Moment hierarchy for the mixed-spin (1, 1/2) Heisenberg model on the rhombus-decorated Union Jack lattice, J = (0.2, 1, 0.2)

Spins 1 (A and C sites) and 1/2 (B and D sites) sit on the infinite Union Jack lattice with every bond replaced by two paths of two bonds. Its 2D cell has 14 sites (A, B, C1 to C4, D1 to D8), and C1(−1,0) is C1 shifted by (−1,0) cells. Each cell's 24 bonds form three symmetry classes:
class 1, J₁ = 0.2: A–C1, A–C1(−1,0), A–C2, A–C2(0,1), A–C3, A–C3(0,−1), A–C4, A–C4(1,0) (making a connected net)
class 2, J₂ = 1: A–D1, A–D2(−1,0), A–D3(−1,0), A–D4(−1,−1), A–D5(0,−1), A–D6(0,−1), A–D7, A–D8 (making eight-arm stars)
class 3, J₃ = 0.2: B–D1, B–D2, B–D3, B–D4, B–D5, B–D6, B–D7, B–D8(1,1) (making eight-arm stars)
H = Σ J Sᵢ·Sⱼ counts each bond once, with ħ = 1. Bound the ground-state energy per site, e.

Bounds and proved ranges are rounded outwards (lower ends down, upper ends up). Gaps and percentages come from the printed numbers.

Let c₁, c₂, c₃ be the means of ⟨S·S⟩ over each class. Then e = (4/35)c₁ + (4/7)c₂ + (4/35)c₃. Squares give a first bound. Their four-spin terms cancel by S×S = iS, and an unbonded pair is given its extreme S·S.
Let S be A's spin, and L₁ the sum over C1, C1(−1,0), C2, C2(0,1), C3, C3(0,−1), C4, C4(1,0) and L₂ the sum over D1, D2(−1,0), D3(−1,0), D4(−1,−1), D5(0,−1), D6(0,−1), D7, D8. For U = −6.3 S − 0.19 L₁ − L₂ + iS×(0.19 L₁ + L₂) and V = 6.3 + S·(0.19 L₁ + L₂),
  0 ≤ U†·U + V² = 119.07 + 7.0737 S·L₁ + 34.8 S·L₂ + 0.1083 L₁² + 1.14 L₁·L₂ + 3L₂².
On average S·L₁ = 8c₁, S·L₂ = 8c₂, L₁² ≤ 72, L₁·L₂ ≤ 32 and L₂² ≤ 20, so 56.5896 c₁ + 278.4 c₂ ≥ −223.3476.
Let S be B's spin, and L₃ the sum over D1, D2, D3, D4, D5, D6, D7, D8(1,1). For U = −5S − 0.5 L₃ + iS×L₃ and V = 2.5 + S·L₃,
  0 ≤ U†·U + V² = 25 + 18S·L₃ + L₃².
On average S·L₃ = 8c₃ and L₃² ≤ 20, so 144c₃ ≥ −45.
Multiplying by 0.00202 and 7937/10000000 and adding gives e ≥ −0.48688 + R, with the remainder R = −0.00003 c₁ + 0.00907 c₂ − 0.000008 c₃ (rounded away from zero). Since c₁ ≤ 1, c₂ ≥ −1 and c₃ ≤ 1/4, R ≥ −0.00911. So e ≥ −0.4960.

Any state bounds e from above. These repeat a unit along the given cell vectors, perhaps with commuting or disjoint gates on top, so that interval arithmetic can evaluate them on the infinite lattice.
optimized unit | repeated by | e ≤
14 unentangled spins | (1,0) (0,1) | −0.4285
14 spins with 24 commuting gates exp(−iθSᶻSᶻ), one a bond, in local axes | (1,0) (0,1) | −0.4819
one 13-site and one 1-site cluster | (1,0) (0,1) | −0.4806
one 13-site and one 1-site cluster joined by one 4-site and one 3-site gate | (1,0) (0,1) | −0.4829

The matrix ⟨P†Q⟩ over any list of operators is positive semidefinite in every state. A ground state averaged over symmetries keeps its energy, so entries can be equated under translations and 16 point operations, and many vanish or coincide by spin symmetries and time reversal. Optimizing over the remaining entries, or moments, is a semidefinite program, whose dual certificate is verified in interval arithmetic. Lists are centred on A, B, C1 and D1, with 1 included, and reach is the sum of an operator's sites' distances from the centre, in bonds. For example, with A, C1, D1 as sites 0 to 2, the matrix's real part, summed over components, includes
P \ Q | S₀ | S₁ | S₂ | iS₀×S₁ | iS₀×S₂
S₀ | 2 | c₁ | c₂ | −c₁ | −c₂
S₁ | c₁ | 2 | ⟨S₁·S₂⟩ | c₁ | 0
S₂ | c₂ | ⟨S₁·S₂⟩ | 3/4 | 0 | c₂
iS₀×S₁ | −c₁ | c₁ | 0 | 4 − c₁ − ⟨(S₀·S₁)²⟩ | 2⟨S₁·S₂⟩ − Re⟨(S₀·S₁)(S₀·S₂)⟩
iS₀×S₂ | −c₂ | 0 | c₂ | 2⟨S₁·S₂⟩ − Re⟨(S₀·S₁)(S₀·S₂)⟩ | 1 − (1/2)c₂

rung | operators added (how many at each centre) | moments | e ≥ | relative gap to −0.4829 | uncertified c₁, c₂, c₃ | seconds
1 | Sᵢ to reach 1 (17+9+3+3) | 23 | −1.0142 | 110% | −2.00, −1.22, −0.75 | <0.1
2 | Sᵢ to reach 4 (105+77+132+100) | 271 | −1.0142 | 110% | −2.00, −1.22, −0.75 | 0.6
3 | Sᵢ·Sⱼ on bonds to reach 1 (16+8+2+2) | 287 | −0.8328 | 72% | −2.00, −0.99, −0.32 | 0.8
4 | Sᵢ×Sⱼ on bonds to reach 1 (16+8+2+2) | 287 | −0.5343 | 11% | −1.07, −0.66, −0.31 | 1
5 | rank-2 SᵢSⱼ on bonds to reach 1 (16+8+2+2) | 287 | −0.5343 | 11% | −1.07, −0.66, −0.31 | 1
6 | products of spins two steps apart to reach 2 (384+96+90+66) | 1219 | −0.4873 | 0.91% | −0.93, −0.61, −0.30 | 5
7 | Sᵢ to reach 5 (217+189+152+118); Sᵢ·Sⱼ on bonds to reach 3 (32+16+32+24); Sᵢ×Sⱼ on bonds to reach 5 (112+72+60+44); rank-2 SᵢSⱼ on bonds to reach 3 (32+16+32+24) | 4142 | −0.4873 | 0.91% | −0.93, −0.61, −0.30 | 59
Rank 2 is the symmetric traceless part of the tensor product, and pairs two steps apart get all three products. The levels of an eight-arm star require 8c₂ ≥ −5, but rungs 1, 2, 3, 4 and 5 have −9.76, −9.76, −7.92, −5.28 and −5.28. Rung 6 has −4.88.

Starting from rung 6's −0.4873, each group of operators is either dropped or extended by one shell, and the extensions' gains were used to choose rung 7:
operators | e ≥ if dropped | next reach (how many) | moments | e ≥ if extended
Sᵢ | −0.5337 | 5 (217+189+152+118) | 1362 | −0.4873
Sᵢ·Sⱼ on bonds | −0.5341 | 3 (32+16+32+24) | 1610 | −0.4873
Sᵢ×Sⱼ on bonds | −0.5344 | 3 (32+16+32+24) | 1971 | −0.4873
rank-2 SᵢSⱼ on bonds | −0.4873 | 3 (32+16+32+24) | 2327 | −0.4873
products of spins two steps apart | −0.5343 | not run | – | –

Rung 6 raises the −0.4960 worked out above to −0.4873, with a separate certificate that isn't printed. So −0.4873 ≤ e ≤ −0.4829, which is 0.0544 to 0.0588 below the unentangled state's −0.4285. Quantum Monte Carlo on 896 sites at temperature 1/20 gives an uncertified −0.4859 ± 0.0001, 32% of the way from the lower bound to the upper. Minimizing and maximizing a mean under rung 6 and e ≤ −0.4829 bounds it too.
symmetry-averaged mean | rung 7, uncertified | best trial state | proved range
c₁ | −0.931 | −0.920 | −1.012 to −0.828
c₂ | −0.607 | −0.609 | −0.622 to −0.582
c₃ | −0.295 | −0.261 | −0.311 to −0.244
S·S on A–B (2 steps) | 0.434 | not run | 0.336 to 0.478
S·S on A–A(1,0) (2 steps) | 0.754 | not run | 0.559 to 0.895
S·S on A–D2 (3 steps) | −0.419 | not run | −0.484 to −0.327
S·S on A–D4 (3 steps) | −0.421 | not run | not run
S·S on A–A(1,1) (4 steps) | 0.755 | not run | not run

At other values of J₃, rung 6 and a state with commuting gates, its repeating unit and angles chosen afresh for each row, give these bounds, beside the rung's uncertified means:
J₃ | e ≥ | e ≤ | relative gap | c₁ | c₂ | c₃ | S·S on A–B
−0.4 | −0.5108 | −0.5066 | 0.83% | −0.94 | −0.61 | 0.24 | −0.45
−0.2 | −0.4829 | −0.4788 | 0.86% | −0.94 | −0.61 | 0.24 | −0.44
0 | −0.4550 | −0.4510 | 0.89% | −0.93 | −0.61 | −0.01 | 0.01
0.4 | −0.5216 | −0.5152 | 1.2% | −0.93 | −0.60 | −0.30 | 0.42
0.6 | −0.5565 | −0.5493 | 1.3% | −0.93 | −0.60 | −0.31 | 0.41
1 | −0.6266 | −0.6184 | 1.3% | −0.94 | −0.60 | −0.31 | 0.40